Sharing the field among bonds: the XYZ model in a field on an infinite decorated chain of three sites per cell

Each site has a spin ½ with Pauli matrices X, Y, Z, and a string is a product of these. H is the sum of h over all shifts of the site numbers by multiples of 3. Enclose the ground-state energy per cell, e₀, for
  (a) h = 2X₁X₃ + Y₁Y₃ − Z₁Z₃ + 4X₁X₄ + Y₁Y₄ − Z₁Z₄ + 4X₂X₃ − 2Y₂Y₃ + Z₂Z₃ − 3Z₁ − 2Z₂ − 8Z₃
  (b) h = −4X₁X₃ − Y₁Y₃ − 4X₁X₄ − Y₁Y₄ − 4X₂X₃ − Y₂Y₃ − 8Z₁ − 8Z₂ − 8Z₃
  (c) h = −3X₁X₃ − Y₁Y₃ + 4X₁X₄ − 4X₂X₃ − Y₂Y₃ − 6Z₁ − 8Z₂ − 8Z₃
  (d) h = −3X₁X₃ + 4X₁X₄ − Y₁Y₄ − 3X₂X₃ − Y₂Y₃ − 8Z₁ − 8Z₂ − 4Z₃

Bounds are rounded outwards (lower ones down, upper ones up). Percentages come from the rounded numbers as printed.

(a) Giving each term its own lowest eigenvalue, e₀ ≥ −30. On one bond, ZZ = q = ±1 is conserved, so YY = −qXX and the second Z is q times the first. That leaves two anticommuting strings, so xXX + yYY + zZZ with fields −b and −b′ has the lowest level qz − √((x − qy)² + (b + qb′)²), listed below for q = 1 and then −1. Each site's field may be divided among its bonds so as to raise the total. Split h, up to shifts, into the left sides of
  2X₁X₃ + Y₁Y₃ − Z₁Z₃ − (3/2)Z₃ ≥ min(−1 − √(1² + (3/2)²), 1 − √(3² + (3/2)²)) = −1 − √13/2
  4X₁X₄ + Y₁Y₄ − Z₁Z₄ − (3/2)Z₁ − (3/2)Z₄ ≥ min(−1 − √(3² + 3²), 1 − √(5² + 0²)) = −1 − 3√2
  4X₂X₃ − 2Y₂Y₃ + Z₂Z₃ − 2Z₂ − (13/2)Z₃ ≥ min(1 − √(6² + (17/2)²), −1 − √(2² + (9/2)²)) = 1 − √433/2
So e₀ ≥ −1 − 3√2 − √13/2 − √433/2 ≥ −17.4498.

For an upper bound, take the state (unnormalized, with Z = 1 on ↑), repeated every three sites:
  4|↑↑↑⟩ − |↑↓↓⟩ on sites 1, 2 and 3, with ⟨X₁⟩ = ⟨Y₁⟩ = ⟨X₁X₃⟩ = ⟨Y₁Y₃⟩ = 0, ⟨Z₁⟩ = ⟨Z₂Z₃⟩ = 1, ⟨Z₂⟩ = ⟨Z₃⟩ = ⟨Z₁Z₃⟩ = 15/17, ⟨X₂X₃⟩ = −8/17, ⟨Y₂Y₃⟩ = 8/17
A term's mean is the product of its parts' means in the blocks. This gives ⟨h⟩ = −15/17 − 1 + 4·(−8/17) − 2·(8/17) + 1 − 3 − 2·(15/17) − 8·(15/17) = −264/17 ≤ −15.5294.

Hence −17.4498 ≤ e₀ ≤ −15.5294, a gap of 12% of the trial energy's depth below the spectrum's mean (at 0). A ring of 12 sites gives −16.378 (uncertified).

(b) Term by term, e₀ ≥ −39. Split h, up to shifts, into the left sides of
  −4X₁X₃ − Y₁Y₃ − Z₁ − (15/2)Z₃ ≥ min(−√(3² + (17/2)²), −√(5² + (13/2)²)) = −5√13/2
  −4X₁X₄ − Y₁Y₄ − 4Z₁ − 3Z₄ ≥ min(−√(3² + 7²), −√(5² + 1²)) = −√58
  −4X₂X₃ − Y₂Y₃ − 8Z₂ − (1/2)Z₃ ≥ min(−√(3² + (17/2)²), −√(5² + (15/2)²)) = −5√13/2
So e₀ ≥ −5√13 − √58 ≥ −25.6436.

For an upper bound, start from the state with Z₁ = Z₂ = Z₃ = 1, repeated every three sites. With c = cos θ and s = sin θ, U = exp(iθG/2) has U†PU = cP + i·sPG if P anticommutes with G. Apply U, with all its repeats, in turn for
  G = Y₁X₃, c₁ = 40/41, s₁ = −9/41
  G = Y₂X₃, c₂ = 40/41, s₂ = −9/41
Only products of the fixed strings have nonzero means in the starting state, so ⟨X₁X₃⟩ = −s₁ = 9/41, ⟨Y₁Y₃⟩ = s₁c₂ = −360/1681, ⟨X₁X₄⟩ = ⟨Y₁Y₄⟩ = 0, ⟨X₂X₃⟩ = −s₂ = 9/41, ⟨Y₂Y₃⟩ = c₁s₂ = −360/1681, ⟨Z₁⟩ = c₁ = 40/41, ⟨Z₂⟩ = c₂ = 40/41, ⟨Z₃⟩ = c₁c₂ = 1600/1681. This gives ⟨h⟩ = −4·(9/41) + 360/1681 − 4·(9/41) + 360/1681 − 8·(40/41) − 8·(40/41) − 8·(1600/1681) ≤ −24.5520.

Hence −25.6436 ≤ e₀ ≤ −24.5520, a gap of 4.4% of the trial energy's depth below the spectrum's mean (at 0). A ring of 12 sites gives −25.005.

(c) Term by term, e₀ ≥ −35. Split h, up to shifts, into the left sides of
  −3X₁X₃ − Y₁Y₃ − (1/2)Z₁ − 6Z₃ ≥ min(−√(2² + (13/2)²), −√(4² + (11/2)²)) = −√185/2
  4X₁X₄ − (5/2)Z₁ − 3Z₄ ≥ min(−√(4² + (11/2)²), −√(4² + (1/2)²)) = −√185/2
  −4X₂X₃ − Y₂Y₃ − 8Z₂ − 2Z₃ ≥ min(−√(3² + 10²), −√(5² + 6²)) = −√109
So e₀ ≥ −√109 − √185 ≥ −24.0418.

For an upper bound, start from the state with Z₁ = Z₂ = Z₃ = 1, repeated every three sites. Apply U, with all its repeats, for
  G = Y₂X₃, c₁ = 40/41, s₁ = −9/41
Then ⟨X₁X₃⟩ = ⟨Y₁Y₃⟩ = ⟨X₁X₄⟩ = 0, ⟨X₂X₃⟩ = −s₁ = 9/41, ⟨Y₂Y₃⟩ = s₁ = −9/41, ⟨Z₁⟩ = 1, ⟨Z₂⟩ = ⟨Z₃⟩ = c₁ = 40/41. This gives ⟨h⟩ = −4·(9/41) + 9/41 − 6 − 8·(40/41) − 8·(40/41) = −913/41 ≤ −22.2682.

Hence −24.0418 ≤ e₀ ≤ −22.2682, a gap of 8.0% of the trial energy's depth below the spectrum's mean (at 0). A ring of 12 sites gives −23.289.

(d) Term by term, e₀ ≥ −32. Split h, up to shifts, into the left sides of
  −3X₁X₃ − Z₁ − (7/2)Z₃ ≥ min(−√(3² + (9/2)²), −√(3² + (5/2)²)) = −3√13/2
  4X₁X₄ − Y₁Y₄ − 4Z₁ − 3Z₄ ≥ min(−√(5² + 7²), −√(3² + 1²)) = −√74
  −3X₂X₃ − Y₂Y₃ − 8Z₂ − (1/2)Z₃ ≥ min(−√(2² + (17/2)²), −√(4² + (15/2)²)) = −√305/2
So e₀ ≥ −3√13/2 − √74 − √305/2 ≥ −22.7428.

For an upper bound, take the state, repeated every three sites:
  7|↑↑↑⟩ + |↑↓↓⟩ + |↓↑↓⟩ on sites 1, 2 and 3, with ⟨X₁⟩ = ⟨Y₁⟩ = 0, ⟨Z₁⟩ = ⟨Z₂⟩ = 49/51, ⟨Z₃⟩ = 47/51, ⟨X₁X₃⟩ = ⟨X₂X₃⟩ = 14/51, ⟨Y₂Y₃⟩ = −14/51
This gives ⟨h⟩ = −3·(14/51) − 3·(14/51) + 14/51 − 8·(49/51) − 8·(49/51) − 4·(47/51) = −1042/51 ≤ −20.4313.

Hence −22.7428 ≤ e₀ ≤ −20.4313, a gap of 11% of the trial energy's depth below the spectrum's mean (at 0). A ring of 12 sites gives −21.373.